Order of two Bloch levels at M in a simple cubic lattice with space group Pm3̄m

A particle in the infinite continuum has H = −∇² + V, with

V = 0.6 C₁ − 0.2 C₂ − 0.3 C₃
C₁ = cos x + cos y + cos z
C₂ = cos(x + y) + cos(x − y) + cyclic
C₃ = cos 2x cos y + cos 2x cos z + cyclic

Lengths are in units of a/2π and energies of (2πħ/a)²/2m, for a cube of side a. Reciprocal vectors G = (h, j, l) have integer entries, and |G|² = h² + j² + l².

At Bloch vector k = (1/2, 1/2, 0), sector A is even under (x, y, z) → (−x, y, z), (y, x, z) and (x, y, −z). Sector B is even under (x, y, −z) and (x, −y, z), and odd under (−x, y, z). Bound their lowest levels, E_A and E_B, and Δ = E_B − E_A. “+ cyclic” adds the two images, under x → y → z → x, of all the terms before it in its sum.

Bounds are rounded outwards (lower ones down, upper ones up), and each term in a sum's upper bound is rounded up. Percentages and bounds on Δ come from the printed numbers.

Term by term V ≥ −(0.6×3 + 0.2×6 + 0.3×6) = −4.8, and subdividing the cell proves V ≥ v = −1.88.

Sector A has symmetrized waves of kinetic energy 0.5, 1.5, 2.5, …, of which ten are needed.

function | kinetic energy t | mean square
f₁ = cos(x/2) cos(y/2) | 0.5 | 1/4
f₂ = cos(x/2) cos(y/2) cos z | 1.5 | 1/8
f₃ = cos(3x/2) cos(y/2) + cos(x/2) cos(3y/2) | 2.5 | 1/2
f₄ = cos(3x/2) cos(y/2) cos z + cos(x/2) cos(3y/2) cos z | 3.5 | 1/4
f₅ = cos(3x/2) cos(3y/2) | 4.5 | 1/4
f₆ = cos(x/2) cos(y/2) cos 2z | 4.5 | 1/8
f₇ = cos(5x/2) cos(y/2) + cos(x/2) cos(5y/2) | 6.5 | 1/2
f₈ = cos(3x/2) cos(y/2) cos 2z + cos(x/2) cos(3y/2) cos 2z | 6.5 | 1/4
f₉ = cos(5x/2) cos(y/2) cos z + cos(x/2) cos(5y/2) cos z | 7.5 | 1/4
f₁₀ = cos(5x/2) cos(3y/2) + cos(3x/2) cos(5y/2) | 8.5 | 1/2

C₁f₁ = f₁ + f₂ + (1/2) f₃
C₂f₁ = (1/2) f₁ + 2 f₂ + (1/2) f₃ + f₄ + (1/2) f₅
C₃f₁ = (1/4) f₃ + (1/2) f₄ + (1/2) f₅ + f₆ + (1/4) f₇ + (1/2) f₈ + (1/2) f₉ + (1/4) f₁₀
Vf₁ = 0.5 f₁ + 0.2 f₂ + 0.125 f₃ − 0.35 f₄ − 0.25 f₅ − 0.3 f₆ − 0.075 f₇ − 0.15 f₈ − 0.15 f₉ − 0.075 f₁₀

So f₁ has energy θ = 0.5 + 0.5 = 1, and squared couplings (after normalization) w₂ = 0.2²/2 = 0.02, w₃ = 0.125²×2 = 0.03125, w₄ = 0.35² = 0.1225, w₅ = 0.25² = 0.0625, w₆ = 0.3²/2 = 0.045, w₇ = 0.075²×2 = 0.01125, w₈ = 0.15² = 0.0225, w₉ = 0.15² = 0.0225 and w₁₀ = 0.075²×2 = 0.01125. W = V − v is nonnegative with mean 2.38 in f₁, so Cauchy–Schwarz gives W ≥ |Wf₁⟩⟨Wf₁|/⟨f₁, Wf₁⟩ (Aronszajn). This rank-one term lifts the lowest level of −∇² + v from −1.38 to at least E, for any E between that and the next level, −0.38, at which Σ w/(t + v − E) ≤ 2.38²/(E + 1.38) − 2.38. At E = −0.39 the left side is 0.02/0.01 + 0.03125/1.01 + 0.1225/2.01 + 0.1075/3.01 + 0.03375/5.01 + 0.0225/6.01 + 0.01125/7.01 ≤ 2.000 + 0.031 + 0.061 + 0.036 + 0.007 + 0.004 + 0.002 = 2.141 and the right is at least 3.341, so E_A ≥ −0.39. V averages −0.025 in f₄, so f₁ + u f₄ has energy (1 − 0.7 u + 3.475 u²)/(1 + u²), and u = 0.14 gives E_A ≤ 0.96.

Sector B starts at t = 0.5, 1.5, 2.5, …, of which 15 are needed.

function | t | mean square
g₁ = sin(x/2) cos(y/2) | 0.5 | 1/4
g₂ = sin(x/2) cos(y/2) cos z | 1.5 | 1/8
g₃ = sin(3x/2) cos(y/2) | 2.5 | 1/4
g₄ = sin(x/2) cos(3y/2) | 2.5 | 1/4
g₅ = sin(3x/2) cos(y/2) cos z | 3.5 | 1/8
g₆ = sin(x/2) cos(3y/2) cos z | 3.5 | 1/8
g₇ = sin(3x/2) cos(3y/2) | 4.5 | 1/4
g₈ = sin(5x/2) cos(y/2) | 6.5 | 1/4
g₉ = sin(3x/2) cos(y/2) cos 2z | 6.5 | 1/8
g₁₀ = sin(x/2) cos(5y/2) | 6.5 | 1/4
g₁₁ = sin(x/2) cos(3y/2) cos 2z | 6.5 | 1/8
g₁₂ = sin(5x/2) cos(y/2) cos z | 7.5 | 1/8
g₁₃ = sin(x/2) cos(5y/2) cos z | 7.5 | 1/8
g₁₄ = sin(5x/2) cos(3y/2) | 8.5 | 1/4
g₁₅ = sin(3x/2) cos(5y/2) | 8.5 | 1/4

C₁g₁ = g₂ + (1/2) g₃ + (1/2) g₄
C₂g₁ = −(1/2) g₁ + (1/2) g₃ − (1/2) g₄ + g₅ + g₆ + (1/2) g₇
C₃g₁ = −(1/4) g₃ − (1/4) g₄ − (1/2) g₅ + (1/2) g₆ + (1/4) g₈ + (1/2) g₉ − (1/4) g₁₀ + (1/2) g₁₁ + (1/2) g₁₂ + (1/2) g₁₃ + (1/4) g₁₄ + (1/4) g₁₅
Vg₁ = 0.1 g₁ + 0.6 g₂ + 0.275 g₃ + 0.475 g₄ − 0.05 g₅ − 0.35 g₆ − 0.1 g₇ − 0.075 g₈ − 0.15 g₉ + 0.075 g₁₀ − 0.15 g₁₁ − 0.15 g₁₂ − 0.15 g₁₃ − 0.075 g₁₄ − 0.075 g₁₅

Here θ = 0.5 + 0.1 = 0.6, and w₂ = 0.6²/2 = 0.18, w₃ = 0.275² = 0.075625, w₄ = 0.475² = 0.225625, w₅ = 0.05²/2 = 0.00125, w₆ = 0.35²/2 = 0.06125, w₇ = 0.1² = 0.01, w₈ = 0.075² = 0.005625, w₉ = 0.15²/2 = 0.01125, w₁₀ = 0.075² = 0.005625, w₁₁ = 0.15²/2 = 0.01125, w₁₂ = 0.15²/2 = 0.01125, w₁₃ = 0.15²/2 = 0.01125, w₁₄ = 0.075² = 0.005625 and w₁₅ = 0.075² = 0.005625. Now W has mean 1.98, and E = −0.47 lies between −1.38 and −0.38. The sum is 0.18/0.09 + 0.30125/1.09 + 0.0625/2.09 + 0.01/3.09 + 0.03375/5.09 + 0.0225/6.09 + 0.01125/7.09 ≤ 2.000 + 0.277 + 0.030 + 0.004 + 0.007 + 0.004 + 0.002 = 2.324, against 1.98²/0.91 − 1.98 ≥ 2.328, so E_B ≥ −0.47. V averages 0.1 in g₂, so g₁ + u g₂ has energy (0.6 + 0.6 u + 0.8 u²)/(1 + 0.5 u²), and u = −0.52 gives E_B ≤ 0.45.

So far −1.43 ≤ Δ ≤ 0.84, which leaves the order open. Now let P project on a sector's n functions of least kinetic energy, listed above or not. Ritz's upper bound ignores the rest. Schur's lower bound keeps the couplings to them, but lowers V to −1.88 among them. Aronszajn's lowers W = V + 1.88 ≥ 0 to WP(PWP)⁻¹PW, and also bounds the second level, which Temple's inequality needs.

sector | n | Ritz (upper) | Schur | Aronszajn | Temple | (upper − best lower)/splitting | time
A | 1 | 1.00 | −0.40 | −0.39 | no bound | 209% | 4 ms
A | 3 | 0.95 | 0.68 | 0.71 | 0.44 | 36% | 5 ms
A | 7 | 0.8197 | 0.8120 | 0.8122 | 0.7792 | 1.1% | 6 ms
A | 16 | 0.81509 | 0.81470 | 0.81471 | 0.80991 | 0.057% | 6 ms
A | 38 | 0.81473676 | 0.81473588 | 0.81473589 | 0.81471529 | 0.00013% | 9 ms
B | 1 | 0.60 | −0.59 | −0.47 | no bound | 161% | 5 ms
B | 4 | 0.27 | 0.04 | 0.10 | −0.04 | 26% | 5 ms
B | 9 | 0.1515 | 0.1473 | 0.1474 | 0.1320 | 0.62% | 5 ms
B | 21 | 0.1495 | 0.1480 | 0.1480 | 0.1398 | 0.23% | 7 ms
B | 52 | 0.1481913 | 0.1481896 | 0.1481896 | 0.1481681 | 0.00026% | 13 ms

Hence −0.66654716 ≤ Δ ≤ −0.66654459, and B is lower. Among all the levels at this k (uncertified), E_A is band 5 and E_B is shared by bands 2 and 3.

First-order perturbation theory gives Δ = −0.4. Second order gives 1 − 0.02/1 − 0.03125/2 − 0.1225/3 − 0.1075/4 − 0.03375/6 − 0.0225/7 − 0.01125/8 ≈ 0.886 for A, which is provably too high, by about 11% of |Δ|. For B it gives 0.6 − 0.18/1 − 0.30125/2 − 0.0625/3 − 0.01/4 − 0.03375/6 − 0.0225/7 − 0.01125/8 ≈ 0.236, which is provably too high, by about 13% of |Δ|.

Against E_A ≈ 0.81474, at n = 7 the Ritz value, 0.81966, is 0.00492 too high and the Schur bound, 0.81209, is 0.00265 too low. The omitted part of the state has mean kinetic energy 7.1 and mean potential 0.3 (uncertified), where the bound assumes −1.88. Giving every omitted function the least of their kinetic energies, 6.5, makes the Schur bound 0.81066, which multiplies its error by 1.5. Using the floor −4.8 instead makes the Schur bound 0.79046, which multiplies its error by 9.2.